Ground-state bootstrap of a Kerr oscillator with two- and four-photon driving

A bosonic mode a has, with no cut-off on the number of quanta,
  H = a†²a² − 6a†a − (a†² + a²) + 0.25(a†⁴ + a⁴).
Bound its lowest eigenvalue E₀ on both sides.

Bounds, including derived ones, are rounded outwards (lower ones down, upper ones up). Widths and growth factors come from the printed numbers, and keep two significant digits.

Means are taken in a ground state, averaged over a → −a and complex conjugation, so they are real. The equation of motion is
  [a, H] = a†³ + 2a†a² − 2a† − 6a
For y(m, n) = ⟨a†ᵐaⁿ⟩, stationarity is the recursion
  −n y(m + 3, n − 1) + 2(m − n) y(m + 1, n + 1) + m y(m − 1, n + 3) − 1.5n(n − 1) y(m + 2, n − 2) + 2n y(m + 1, n − 1) + (m − n)(m + n − 7) y(m, n) − 2m y(m − 1, n + 1) + 1.5m(m − 1) y(m − 2, n + 2) − n(n − 2)(n − 1) y(m + 1, n − 3) + n(n − 1) y(m, n − 2) − m(m − 1) y(m − 2, n) + m(m − 2)(m − 1) y(m − 3, n + 1) − 0.25n(n − 3)(n − 2)(n − 1) y(m, n − 4) + 0.25m(m − 3)(m − 2)(m − 1) y(m − 4, n) = 0
Some of its first cases, as ⟨[O, H]⟩ = 0, are
  O = a²: 6⟨a†a³⟩ − 7⟨a²⟩ − 4⟨a†a⟩ − 2 = 0
  O = a†a³: −⟨a⁶⟩ + 7⟨a†²a⁴⟩ + 2⟨a⁴⟩ + 3⟨a†a³⟩ − 6⟨a†²a²⟩ + 6⟨a²⟩ − 6⟨a†a⟩ = 0
  O = a⁴: 8⟨a†a⁵⟩ + 4⟨a†³a³⟩ − 12⟨a⁴⟩ − 8⟨a†a³⟩ + 18⟨a†²a²⟩ − 12⟨a²⟩ + 24⟨a†a⟩ + 6 = 0
  O = a†a⁵: −⟨a⁸⟩ + 8⟨a†²a⁶⟩ + 5⟨a†⁴a⁴⟩ + 2⟨a⁶⟩ − 4⟨a†a⁵⟩ − 10⟨a†²a⁴⟩ + 30⟨a†³a³⟩ − 20⟨a†a³⟩ + 60⟨a†²a²⟩ + 30⟨a†a⟩ = 0
No operator lowers the ground energy, so ⟨O†[H, O]⟩ ≥ 0:
  O = a: −⟨a⁴⟩ − 2⟨a†²a²⟩ + 2⟨a²⟩ + 6⟨a†a⟩ ≥ 0
  O = a†: ⟨a⁴⟩ + 2⟨a†²a²⟩ − 2⟨a²⟩ − 2⟨a†a⟩ − 6 ≥ 0
  O = a†a: −4⟨a⁴⟩ + 4⟨a²⟩ ≥ 0
  O = a²: −2⟨a†a⁵⟩ − 4⟨a†³a³⟩ − 3⟨a⁴⟩ + 4⟨a†a³⟩ + 10⟨a†²a²⟩ + 2⟨a²⟩ ≥ 0
  O = a†²: 2⟨a†a⁵⟩ + 4⟨a†³a³⟩ + 7⟨a⁴⟩ − 4⟨a†a³⟩ + 14⟨a†²a²⟩ − 10⟨a²⟩ − 16⟨a†a⟩ − 20 ≥ 0

For a short certificate, H equals −29.4 + v†Gv, where the positive pivots of G's Gaussian elimination show that it is a sum of squares:
  v = (a², a†a, a†², 1), G = [0.323, 0.004, 0.25, −0.59; 0.004, 0.482, −0.004, −3.631; 0.25, −0.004, 0.195, −0.402; −0.59, −3.631, −0.402, 29.01], pivots ≈ 0.32, 0.48, 0.0014, 0.69
So E₀ ≥ −29.4.

By themselves, squares O†O with O above degree 2 add nothing, since their leading terms can't cancel. They count in the rows that impose both ⟨O†O⟩ ≥ 0 and ⟨O†[H, O]⟩ ≥ 0. The table has the least and greatest ⟨H⟩ that the constraints allow, for all O up to a degree, from exactly checked semidefinite duals. The width between them is relative to 1.68, the best upper bound's gain over the best coherent state, whose energy is about −19.

constraints | free moments | lower | upper | width | seconds
squares only | 5 | −28.60 | none | — | 0.02
both, degree 2 | 6 | −28.60 | −4.89 | 14 | 0.04
both, degree 3 | 8 | −25.92 | −8.54 | 10 | 0.06
both, degree 4 | 10 | −21.58 | −10.90 | 6.4 | 0.09
both, degree 5 | 12 | −20.729 | −20.04 | 0.41 | 0.1
both, degree 6 | 14 | −20.6814 | −20.52 | 0.096 | 0.2
both, degree 7 | 16 | −20.677207 | −20.632 | 0.027 | 0.4
both, degree 8 | 18 | −20.67713939 | −20.661 | 0.0096 | 0.6

A trial state with 70 oscillator states gives E₀ ≤ −20.67713938. With constraints left out at degree 8, each bound's distance from the opposite end of the best interval, [−20.67713939, −20.67713938], grows by the factor in brackets:

restriction | lower | upper
O above degree 2 only annihilates | −26.48 (×5.8×10⁸) | −5.93 (×910)
O above degree 2 has at most one creation operator | −26.10 (×5.4×10⁸) | −8.86 (×730)
⟨O†[H, O]⟩ ≥ 0 only to degree 7, stationarity kept | −20.67713939 (×1.0) | −20.661 (×1.0)
⟨O†O⟩ only to degree 7 | −20.677170 (×3100) | −20.633 (×2.7)

With ⟨H⟩ at most the trial state's energy, the constraints bound other means, beside uncertified values.

mean of | certified at degree 8 | an optimum with squares only
a†a | [5.82513, 5.82514] | 7.51
a†²a² | [34.94759, 34.94760] | 48.86
a†² + a² | [2.78534, 2.78535] | 1.95

The best coherent state, rounded to a = 1.9 + 1.6i, gives E₀ ≤ −18.983. On the Fock states |4⟩, |6⟩, |8⟩, |10⟩, |12⟩,
  H = [−12, −√30, √105, 0, 0; −√30, −6, −2√14, 3√35, 0; √105, −2√14, 8, −3√10, 1.5√330; 0, 3√35, −3√10, 30, −2√33; 0, 0, 1.5√330, −2√33, 60],
and the vector (1, 0.46, −0.45, −0.23, 0.12) gives E₀ ≤ −19.1. The ratio ⟨a†²a²⟩/⟨a†a⟩² is in [1.0299, 1.0300], so the quanta are bunched.